Weighted Anderson clusters for a spin-½ Heisenberg strip with two sites and one square per cell

Each cell n ∈ ℤ has spins aₙ and bₙ of length ½ (ħ = 1), and

H = Σₙ [aₙ·bₙ + bₙ·aₙ₊₂ + aₙ·aₙ₊₁].

Bound the ground-state energy per cell, e, by sharing each coupling among its copies in a finite cluster, equally and then optimally.

Gaps and percentage ranges come from the printed, rounded bounds, and the ranges are rounded outwards (lower ends down, upper ends up).

If the translates of K add up to H, then e is at least K's lowest level. All bounds are verified and rounded outwards. On the consecutive sites b₁, a₂, b₂, a₃ (written b₁…a₃), equal shares give

K = a₂·b₂ + b₁·a₃ + a₂·a₃.

For total spin 0, with b₁ + a₂ of length 0 or 1, the matrix is [[0, √3/4], [√3/4, −3/2]]. The sectors of K begin at −(3 + 2√3)/4 ≈ −1.61603 for total spin 0 (2 multiplets), −0.957 for 1 (3) and 0.75 for 2 (1). So e ≥ −1.617.

On b₁…b₃, equal shares give

K = (1/2) (a₂·b₂ + a₃·b₃) + b₁·a₃ + a₂·a₃.

The sectors of K begin at −1.3453 for total spin ½ (5 multiplets), −1.002 for 3/2 (4) and 0.75 for 5/2 (1). So e ≥ −1.346.

The lowest multiplet has ⟨a₂·b₂⟩ = −0.62 and ⟨a₃·b₃⟩ = −0.24. To first order, moving part of a positive coupling to a copy with a higher mean raises the level. Optimizing and rounding gives

K = a₃·b₃ + b₁·a₃ + a₂·a₃.

For total spin 3/2, with b₁ + a₂, b₁ + a₂ + b₂ and b₁ + a₂ + b₂ + a₃ of lengths (0, ½, 1), (1, ½, 1), (1, 3/2, 1) or (1, 3/2, 2), the matrix is [[1/4, 0, 0, 0], [0, 7/12, −√2/3, 0], [0, −√2/3, −23/24, √15/8], [0, 0, √15/8, 1/8]]. The sectors of K begin at −1.25 for total spin ½, −1.25 for 3/2 and 0.75 for 5/2. So e ≥ −1.25. These shares leave b₂ out altogether.

Matrix-product states of bond dimension χ give e ≤ −0.948 (χ = 2), −1.067 (χ = 4), −1.080 (χ = 8), −1.086 (χ = 16) and −1.087 (χ = 32 to 48). For 12 of the 21 clusters tried, picked by their results, the table has the lower bound with equal shares, that level's total spin, and the bound with optimized shares. A gap is the distance to −1.087 as a fraction of |e| ≈ 1.087.

cluster | spins | states | equal shares | total spin | gap | optimized | gap | time
b₁…a₃ | 4 | 16 | −1.617 | 0 | 49% | −1.617 | 49% | 0.01 s
b₁…b₃ | 5 | 32 | −1.346 | ½ | 24% | −1.25 | 15% | 0.03 s
b₁…a₄ | 6 | 64 | −1.215 | 1 | 12% | −1.171 | 7.7% | 0.03 s
a₁…a₄ | 7 | 128 | −1.271 | ½ | 17% | −1.166 | 7.3% | 0.06 s
a₁…b₄ | 8 | 256 | −1.246 | 0 | 15% | −1.163 | 7.0% | 0.2 s
b₁…b₅ | 9 | 512 | −1.176 | ½ | 8.2% | −1.144 | 5.2% | 0.2 s
b₁…a₆ | 10 | 1024 | −1.165 | 1 | 7.2% | −1.123 | 3.3% | 0.4 s
b₁…b₆ | 11 | 2048 | −1.153 | ½ | 6.1% | −1.122 | 3.2% | 1 s
b₁…a₇ | 12 | 4096 | −1.170 | 0 | 7.6% | −1.120 | 3.0% | 5 s
b₁…b₇ | 13 | 8192 | −1.143 | ½ | 5.2% | −1.114 | 2.5% | 3 s
a₁…b₇ | 14 | 16384 | −1.168 | 0 | 7.5% | −1.113 | 2.4% | 12 s
b₁…a₈ | 14 | 16384 | −1.142 | 1 | 5.1% | −1.106 | 1.7% | 8 s

So −1.106 ≤ e ≤ −1.087. The lower bound comes from the row b₁…a₈, whose shares are listed below. Optimized, b₁…a₆ already beats the −1.142 of 14 spins with equal shares. The cluster a₁…b₇, which cuts b₋₁·a₁, b₀·a₂, a₀·a₁ on the left and b₆·a₈, b₇·a₉, a₇·a₈ on the right, leaves an optimized gap of 0.026, which is 1.4 times the 0.019 of b₁…a₈, which cuts a₁·b₁, b₀·a₂, a₁·a₂ on the left and a₈·b₈, b₇·a₉, a₈·a₉ on the right. On b₁…b₆ optimizing gains 0.031. With the rest kept equal, reweighting aₙ·bₙ alone recovers 60% of the unrounded gain; bₙ·aₙ₊₂ alone, 5%; aₙ·aₙ₊₁ alone, 5% (separate gains need not add up).

On b₁…a₈, the rounded shares below, listed from left to right, prove e ≥ −1.106. At the optimum, some state of the lowest level gives all copies of a term one mean. The means are uncertified.

term | copies' means at equal shares | new shares | common mean at the optimum | trial state
aₙ·bₙ | −0.58, −0.37, −0.41, −0.39, −0.33, −0.43 | 0.04, 0.15, 0.24, 0.27, 0.2, 0.1 | −0.406 | −0.397
bₙ·aₙ₊₂ | −0.43, −0.33, −0.39, −0.41, −0.37, −0.58 | 0.1, 0.2, 0.27, 0.24, 0.15, 0.04 | −0.406 | −0.397
aₙ·aₙ₊₁ | −0.31, −0.30, −0.30, −0.30, −0.30, −0.31 | 0.06, 0.18, 0.26, 0.26, 0.18, 0.06 | −0.293 | −0.293

The classical energy is −0.75, so fluctuations deepen it by 44.9 to 47.5%. Linear spin-wave theory gives −1.0579, above [−1.106, −1.087].

With coupling J on aₙ·aₙ₊₁, the cluster b₁…b₃ has these rounded best shares. The upper bounds use χ ≤ 16.

J | equal-share bound | shares of aₙ·bₙ | e ≥ | e ≤
0.25 | −1.192 | 0, 1 | −1.031 | −0.907
0.5 | −1.221 | 0, 1 | −1.083 | −0.955
1.5 | −1.555 | 0, 1 | −1.492 | −1.244
2 | −1.825 | 0, 1 | −1.781 | −1.417